A rational local energy for an inverse-square-plus-linear potential on the half-line

A particle on the half-line x > 0, with ψ(0) = 0, has H = −d²/dx² + V with V = 4x + 6/x² (ħ²/2m = 1). E₀ is its lowest energy. Bound E₀ by Barta's inequality, with a polynomial factor in the positive function, and by a trial state.

Bounds are rounded outwards (lower ones down, upper ones up). Gaps and percentages come from the rounded numbers as printed.

Writing ψ = xf(x) makes f a radial function in 3 dimensions, with ∇²f = f″ + 2f′/x and weight x².

If f > 0 and U = Hf/f, the energy of any gf is ∫f²(g′² + Ug²) with the same weight, so E₀ ≥ inf U.

Take f = φ = x² e^(−2x). Then
  f′/φ = 2/x − 2
  ∇²f/φ = 4 − 12/x + 6/x²
  U = 4x − 4 + 12/x
  x(U − 59/6) = 4x² − 83x/6 + 12 = 4(x − 83/48)² + 23/576 ≥ 0
so E₀ ≥ 59/6 > 9.833.

Take f = (1 − 4x/3 + 8x²/3)φ with φ = x² e^(−3x). It is positive, as 8x²/3 − 4x/3 + 1 = (8/3)(x − 1/4)² + 5/6. Then
  f′/φ = −8x² + 44x/3 − 7 + 2/x
  ∇²f/φ = 24x² − 92x + 283/3 − 34/x + 6/x²
  U = (32x³/3 − 88x²/3 + 96x − 235/3 + 26/x)/(1 − 4x/3 + 8x²/3)
  x(8x² − 4x + 3)(U − 21/2) = 32x⁴ − 172x³ + 330x² − 533x/2 + 78 = (x − 15/8)²[32(x − 13/16)² + 3/8] + (x − 49/32)² + 71/1024 ≥ 0
so E₀ ≥ 21/2 = 10.5.

Upper bound, from the last function. Averaging over the normalized φ², ⟨xⁿ⁺¹⟩/⟨xⁿ⟩ = (n + 7)/6, so ⟨1/x²⟩ = 6/5, ⟨1/x⟩ = 1, ⟨x⟩ = 7/6, ⟨x²⟩ = 14/9, ⟨x³⟩ = 7/3, ⟨x⁴⟩ = 35/9 and ⟨x⁵⟩ = 385/54. Then
  norm = ⟨64x⁴/9 − 64x³/9 + 64x²/9 − 8x/3 + 1⟩ = 2240/81 − 448/27 + 896/81 − 28/9 + 1 = 1621/81
  kinetic = ⟨64x⁴ − 704x³/3 + 2944x²/9 − 712x/3 + 323/3 − 28/x + 4/x²⟩ = 2240/9 − 4928/9 + 41216/81 − 2492/9 + 323/3 − 28 + 24/5 = 7189/405
  potential = ⟨256x⁵/9 − 256x⁴/9 + 256x³/9 + 32x² − 116x/3 + 128/3 − 16/x + 6/x²⟩ = 49280/243 − 8960/81 + 1792/27 + 448/9 − 406/9 + 128/3 − 16 + 36/5 = 239458/1215
and E₀ ≤ (7189/405 + 239458/1215)/(1621/81) = 52205/4863 < 10.736.

So 10.500 ≤ E₀ ≤ 10.736, a gap of 12% of the zero-point energy (2.05). Numerically (uncertified) E₀ ≈ 10.7047. On the same scale the lower bounds 9.833 and 10.500 miss it by 43% and 10%, and the upper by 1.5%.